Weighted clusters for the spin-1/2 Heisenberg model on a bond-depleted body-centred cubic lattice, J = (−0.2, 0.4, 1)

Spins 1/2 sit on an infinite body-centred cubic lattice with 1/4 of its bonds removed. Its 3D cell has four sites (A, B1 to B3), and B1(−1,1,0) is B1 shifted by (−1,1,0) cells. Each cell's twelve bonds form three symmetry classes:
class 1, J₁ = −0.2: A–B1, A–B1(−1,1,0), A–B2, A–B2(1,0,1), A–B3(0,1,0), A–B3(0,0,1) (making separate nets)
class 2, J₂ = 0.4: B1–B2(1,0,0), B1–B3, B2–B3 (making chains)
class 3, J₃ = 1: B1–B1(1,0,0), B2–B2(1,0,0), B3–B3(1,0,0) (making chains)
H = Σ J Sᵢ·Sⱼ counts each bond once, with ħ = 1. Bound the ground-state energy per site, e.

Bounds are rounded outwards (lower ones down, upper ones up). Unless stated otherwise, gaps and percentages come from the printed numbers.

Let c₁, c₂, c₃ be the means of ⟨S·S⟩ over each class. Then e = −0.3 c₁ + 0.3 c₂ + 0.75 c₃. Adding angular momenta shows −c₁ ≥ −1/4 on a bond, 2c₃ ≥ −1 on a two-arm star (B1, B1(1,0,0), B1(−1,0,0)) and c₂ + 2c₃ ≥ −5/4 on a three-arm star (B1, B3, B1(1,0,0), B1(−1,0,0)). Multiplying by 0.3, 0.075 and 0.3 and summing gives e ≥ −0.5250.

Any state bounds e from above. These repeat a unit along the given cell vectors, perhaps with commuting or disjoint gates on top, so that interval arithmetic can evaluate them on the infinite lattice.
optimized unit | repeated by | e ≤
eight unentangled spins | (1,0,1) (1,−1,0) (0,1,−1) | −0.3375 + 10⁻⁶
eight spins with 24 commuting gates exp(−iθSᶻSᶻ), one a bond, in local axes | (1,0,1) (1,−1,0) (0,1,−1) | −0.4186
one 16-site cluster | (2,−1,1) (1,1,0) (1,0,−1) | −0.4082
one 16-site cluster joined by three 4-site gates | (2,1,−1) (1,0,1) (1,−1,0) | −0.4266

For Anderson's cluster bound, spread one cell's total couplings, −1.2 for c₁, 1.2 for c₂ and 3 for c₃, over the matching terms in a cluster, to make an operator W. Averaged over its symmetry copies, ⟨W⟩ = 4e in the ground state, so e ≥ λ/4 for its lowest eigenvalue λ. The weights can be tuned, and other terms added with weights that cancel over equivalent places, since neither changes that average. These are six of 48 clusters tried with tuned weights, each the best trade-off of bound and simplicity in its size range, except V, picked as a weaker contrast:
I, B1 with four of its six neighbours and one further site: B1, B3, B2(1,0,0), A(0,0,−1), B1(1,0,0), B1(−1,0,0)
II, B1 with four of its six neighbours and three further sites: B1, B3, B2(1,0,0), A(0,0,−1), B1(1,0,0), B1(−1,0,0), A(1,0,0), A(0,−1,0)
III, a square with seven of its 14 neighbours: B1, B3, B3(1,0,0), B1(1,0,0), B2(1,0,0), B2, B2(2,0,0), B1(−1,0,0), B3(2,0,0), A(0,−1,0), A(2,−1,0)
IV, a square with nine of its 14 neighbours: B1, B3, B3(1,0,0), B1(1,0,0), B2(1,0,0), A(1,0,0), A(0,0,−1), A(0,−1,0), A(2,−1,0), B1(−1,0,0), B3(2,0,0), B3(−1,0,0), B1(2,0,0)
V, A with its six neighbours and six further sites: A, B1, B2, B3(0,1,0), B3(0,0,1), B1(−1,1,0), B2(1,0,1), B1(−1,0,0), B1(0,1,0), B2(1,0,0), B2(0,0,1), B3(−1,1,0), B3(1,0,1)
VI, a square with ten of its 14 neighbours: B1, B3, B3(1,0,0), B1(1,0,0), A(1,−1,0), B2(1,0,0), A(1,0,0), A(0,0,−1), A(0,−1,0), A(2,−1,0), B1(−1,0,0), B3(2,0,0), B3(−1,0,0), B1(2,0,0)

The table has certified lower bounds on e, with the number of free weights in brackets. The gap is from a row's best bound to the best trial state's energy, relative to that energy's magnitude, 0.4266.
cluster | sites | bonds by class | equal weights | tuned weights | added pair terms | added four-site terms | gap | seconds
I | 6 | 2+2+2 | −0.4961 | none free | −0.4924 (1) | none free | 15% | <0.1
II | 8 | 6+2+2 | −0.4914 | −0.4805 (2) | −0.4789 (4) | −0.4789 (10) | 12% | 0.1
III | 11 | 4+8+6 | −0.4867 | −0.4743 (6) | −0.4669 (13) | −0.4655 (110) | 9.1% | 17
IV | 13 | 8+6+6 | −0.4834 | −0.4576 (7) | −0.4491 (20) | not run | 5.3% | 3
V | 13 | 6+6+6 | −0.6121 | none free | −0.6121 (1) | −0.6121 (4) | 43% | 0.5
VI | 14 | 10+6+6 | −0.4830 | −0.4576 (8) | −0.4478 (25) | not run | 5.0% | 5
On VI, tuned weights close 45% of the gap from −0.4830 and added pair terms 17%. The 11 sites of III beat the 13 of V by 0.1466.

Number the sites of IV from 1 to 13. Each row's terms share its weight evenly.
for | terms | equal weight | mean in a ground state of that W | tuned weight
c₁ | 2–7, 4–6 | −0.3 | 0.165 | −0.77
c₁ | 2–8, 4–9 | −0.3 | 0.173 | −0.8
c₁ | 5–6, 5–7 | −0.3 | 0.239 | 0.15
c₁ | 8–10, 9–11 | −0.3 | 0.184 | 0.22
c₂ | 1–2, 3–4 | 0.4 | −0.210 | 0.83
c₂ | 1–5, 3–5 | 0.4 | −0.257 | 0.32
c₂ | 10–12, 11–13 | 0.4 | −0.285 | 0.05
c₃ | 1–4, 2–3 | 1 | −0.305 | 1.49
c₃ | 1–10, 3–11 | 1 | −0.538 | 0.68
c₃ | 2–12, 4–13 | 1 | −0.560 | 0.83
Equal weights let c₃ be −0.560 on 2–12 but −0.305 on the equivalent 1–4. Tuning gives these two terms the weights 0.42 and 0.75, and both means become −0.425 in a mixture of the tuned W's lowest states. For total Sᶻ = 1/2, 3/2, 5/2, 7/2, 9/2, W's lowest levels are −1.8303, −1.8303, −1.8303, −1.6483, −1.4047, and no other sector goes below the least of them. With these rounded weights, interval Cholesky factorization proves W ≥ −1.8304, so e ≥ −0.4576.

That optimum still tells apart operators that the lattice makes equivalent. Added terms equalize the sets (a), (b) and (c) in turn, each the best of up to four tried, using four of the 13 further free weights.
set | added terms | mean just before its turn | weight
(a) | S·S on 1–6, 3–7 | −0.211 | −0.01
(a) | S·S on 1–8, 3–9 | −0.173 | 0.177
(a) | S·S on 8–12, 9–13 | −0.313 | −0.167
(b) | S·S on 1–9, 3–8 | −0.214 | 0.188
(b) | S·S on 6–13, 7–12 | −0.269 | −0.188
(c) | S·S on 1–11, 3–10 | −0.190 | 0.086
(c) | S·S on 5–12, 5–13 | −0.311 | −0.086
The ten earlier weights are now −0.976, −0.634, 0.146, 0.264, 0.807, 0.42, −0.027, 1.504, 0.797, 0.699. With this rounding, W ≥ −1.8039, so e ≥ −0.4510, a gain of 0.0066. With unrounded weights, the three steps bring 63%, 16% and 21% of the gain. The table's −0.4491 comes from a separate certificate, with all 20 free weights tuned to seven decimals.

The best lower bound is the table's entry for VI with added pair terms, whose certificate isn't printed. So −0.4478 ≤ e ≤ −0.4266, which is 0.0891 to 0.1103 below the unentangled state's −0.3375. Quantum Monte Carlo on 1440 sites at temperature 1/40 gives an uncertified −0.4305 ± 0.0001, 82% of the way from the lower bound to the upper.
uncertified mean | optimum of cluster VI | best trial state | difference × coefficient in e
c₁ | 0.1987 | 0.2017 | −0.0009
c₂ | −0.2386 | −0.2377 | 0.0003
c₃ | −0.4220 | −0.3931 | 0.0217
The last column adds up to 0.0211, which differs from cluster VI's gap of 0.0212 owing to rounding.

Retuning cluster IV, without added terms, at other values of J₁ gives these bounds, beside its uncertified means:
J₁ | e ≥ | c₁ | c₂ | c₃
−0.8 | −0.6638 | 0.24 | −0.27 | −0.40
−0.6 | −0.5929 | 0.23 | −0.27 | −0.40
−0.4 | −0.5235 | 0.23 | −0.26 | −0.41
0 | −0.4105 | −0.0002 | −0.24 | −0.45
0.2 | −0.4752 | −0.28 | −0.29 | −0.41
0.6 | −0.6787 | −0.38 | −0.29 | −0.34
Used as a trial state at another J₁, the original ground state has energy e + (1.5 c₁)(J₁ + 0.2), which can't be below that row's bound. Since e ≤ −0.4266, J₁ = 0 gives c₁ ≥ (−0.4105 + 0.4266)/0.3 ≥ 0.053.